A local average in the lattice gas on the stacked kagome lattice with two types of bond

The infinite stacked kagome lattice has sites A, B and C in each cell (x,y,z). With a bare letter meaning cell 0, the bonds of type 1 are the translates of A–A(0,0,1), A–B, A–B(−1,0,0), A–C, A–C(0,−1,0), B–B(0,0,1), B–C and B–C(1,−1,0); those of type 2 are the translates of C–C(0,0,1). Each site holds n = 0 or 1 particles. The Boltzmann weight has a factor (2/3)^(nᵢnⱼ) for each bond of type 1, 3^(nᵢnⱼ) for each bond of type 2 and (1/3)^nᵢ for each site. Bound ⟨nᵢ⟩ on site C, averaged over the lattice's symmetries, in any periodic Gibbs state.

Bounds are rounded outwards (lower ones down, upper ones up), and the gaps between them come from the printed numbers.

Averaging over lattice symmetries keeps a state Gibbs. In a Gibbs state any finite set of free sites has Boltzmann probabilities given its boundary (the Dobrushin–Lanford–Ruelle equations), but the boundary's distribution is unknown. So any quantity's average lies between its least and greatest conditional mean, and terms that average to zero by symmetry may be added to it first. The tables give these conditional means, with one boundary state for each distinct row of means, and in each ⟨X⟩ is the wanted average.

Let site 0 = C be free, with the boundary 1 = A, 2 = A(0,1,0), 3 = B, 4 = B(−1,1,0), 5 = C(0,0,1), 6 = C(0,0,−1). Take X = n₀ and Y = (n₅ + n₆)/2. By symmetry ⟨X⟩ = ⟨Y⟩.
boundary | odds 0:1 | X | Y | X + (1/4)(X − Y) | X + (X − Y)
000000 | 3:1 | 1/4 | 0 | 0.313 | 1/2
000001 | 1:1 | 1/2 | 1/2 | 0.500 | 1/2
000011 | 1:3 | 3/4 | 1 | 0.688 | 1/2
000100 | 9:2 | 2/11 | 0 | 0.227 | 0.364
000101 | 3:2 | 2/5 | 1/2 | 0.375 | 0.300
000111 | 1:2 | 2/3 | 1 | 0.583 | 0.333
001100 | 27:4 | 4/31 | 0 | 0.161 | 0.258
001101 | 9:4 | 4/13 | 1/2 | 0.260 | 0.115
001111 | 3:4 | 4/7 | 1 | 0.464 | 0.143
011100 | 81:8 | 8/89 | 0 | 0.112 | 0.180
011101 | 27:8 | 8/35 | 1/2 | 0.161 | −0.043
011111 | 9:8 | 8/17 | 1 | 0.338 | −0.059
111100 | 243:16 | 16/259 | 0 | 20/259 | 0.124
111101 | 81:16 | 16/97 | 1/2 | 0.081 | −0.170
111111 | 27:16 | 16/43 | 1 | 0.215 | −0.256
X + (1/4)(X − Y) is least at 111100, so ⟨X⟩ ≥ 20/259. X + (X − Y) is greatest at 000000, 000001 and 000011, so ⟨X⟩ ≤ 1/2.

Using every such identity gives a linear program for the boundary states' probabilities. Each row below adds one set of free sites, which replaces any that it contains. Gaps are relative to |⟨nᵢ⟩|, which is 0.392 at the last row's midpoint.
region added | unknowns | ⟨nᵢ⟩ ≥ | ⟨nᵢ⟩ ≤ | gap | time
each single site | 51 | 0.366 | 0.415 | 13% | 0.02 s
C(0,−1,0), A | 320 | 0.376 | 0.408 | 8.2% | 0.05 s
B(−1,0,0), A | 496 | 0.378 | 0.408 | 7.7% | 0.1 s
C, C(0,0,1) | 664 | 0.385 | 0.399 | 3.6% | 0.2 s
C(0,−1,0), A, C | 1,544 | 0.3870 | 0.3970 | 2.6% | 1 s

In row 3, the range is [0.084, 0.747] from one region and its own symmetries alone, [0.360, 0.429] with identities between single sites and [0.378, 0.409] with those between pairs. Using translations as the only lattice symmetry gives [0.373, 0.411]. The largest shifts, in total variation, that each neighbour alone can cause in a site's distribution sum to as much as 4×12/119 + 2×4/15 ≈ 0.937, so Dobrushin's criterion proves the Gibbs state unique. With the weight (2/3)^(nᵢnⱼ) changed to w^(nᵢnⱼ), row 3 gives [0.298, 0.359] at w = 1/3, [0.335, 0.379] at w = 1/2, [0.419, 0.438] at w = 4/5 and [0.445, 0.459] at w = 7/8.